12 repelling beads joined by 12 springs into a ring of 6 with pendant beads

Classical beads a to l move in three dimensions. Each of the springs ab, bc, bg, cd, cl, de, dk, ef, ej, fg, fi, gh has the energy r²/2, and each of the 66 pairs of beads adds 1/r³, r being their distance. Springs can cross. Enclose the lowest energy E₀.

Bounds are rounded outwards (lower ones down, upper ones up), the best c down, and energies in other dimensions up. Gaps come from the printed bounds.

For any w > 0, 1/r³ ≥ m(w) − wr²/2 with m = (5/2)(w/3)^(3/5), and equality at w = 3/r⁵. Giving each pair a weight w leaves Σ m(w) plus a quadratic form in the positions, with the matrix Ω = L − L(w), where L is the springs' graph Laplacian and L(w) that of the weights. So Ω ⪰ 0 proves E₀ ≥ Σ m(w).

Equal weights. The degrees are 1, 3, 3, 3, 3, 3, 3, 1, 1, 1, 1, 1, and det(λ − L) = λ(λ − 2)(λ² − 3λ + 1)²(λ² − 5λ + 3)²(λ² − 6λ + 4). Its lowest nonzero root, 0.382, must cover the eigenvalue 12w of L(w), so w = 0.03183 (rounded down) and E₀ ≥ 10.78.

Paths. There are 12, 18, 21, 12, 3 pairs at graph distances D = 1, 2, 3, 4, 5. Try w = c/D⁵. By Cauchy–Schwarz a pair's r² is at most D times the sum of r² along a shortest path, so it loads each spring there by c/D⁴, shared equally among such paths. The loads, divided by c, are
bc bg cd de ef fg: 1 + 4/16 + (13/2)/81 + 5/256 + (3/2)/625 = 1.3522
ab cl dk ej fi gh: 1 + 2/16 + 4/81 + 3/256 + 1/625 = 1.1877
Loads up to 1 keep Ω ⪰ 0, so c ≈ 0.7395. The unrounded c gives m ≈ 1.0791, 0.1349, 0.0400, 0.0169, 0.0086 and E₀ ≥ 16.44. Testing Ω directly allows c = 0.8191, for 17.48.

Free weights. E is convex in the Gram matrix of the beads, so its minimum in 11 dimensions is easy to find, and its unrounded distances give the best w, here rounded down.
pairs | D | r | w | m
ab cl dk ej fi gh | 1 | 1.310 | 0.778 | 1.1124
bc bg cd de ef fg | 1 | 1.378 | 0.603 | 0.9547
ac ag bh bl ck dj dl ei ek fh fj gi | 2 | 2.339 | 0.0428 | 0.1952
bd bf ce cg df eg | 2 | 2.361 | 0.0409 | 0.1900
ad af bi bk ch cj di eh el fk gj gl | 3 | 3.507 | 0.00565 | 0.0579
ah al hi ij jk kl | 3 | 2.824 | 0.0166 | 0.1106
be cf dg | 3 | 2.733 | 0.0196 | 0.1222
ae bj ci dh fl gk | 4 | 4.007 | 0.0029 | 0.0388
ai ak hj hl ik jl | 4 | 4.482 | 0.00165 | 0.0277
aj hk il | 5 | 5.298 | 0.000718 | 0.0168
Ω has the diagonal 0.085, 0.815, 0.815, 0.815, 0.815, 0.815, 0.815, 0.085, 0.085, 0.085, 0.085, 0.085, and exact elimination finds only the positive pivots 0.08, 0.235, 0.447, 0.554, 0.579, 0.546, 0.07, 0.002, 0.0008, 0.0007, 0.0006. So E₀ ≥ 18.059. Weights of 14 digits (0.02 s) give 18.071606, and with the best of 150 descents in 3D,
18.071606 ≤ E₀ ≤ 18.071607.

Relative to the upper bound, the gap is 40% with equal weights, 9.0% with paths, 3.3% with the best c and under 0.0001% with free weights. The relaxed optimum spans 3 dimensions (numerically), with Σx² = 25.7, 25.7, 1.98 along its principal axes. The best energies found in 1D (46.6848) and in 2D (18.0806) obey the same bound.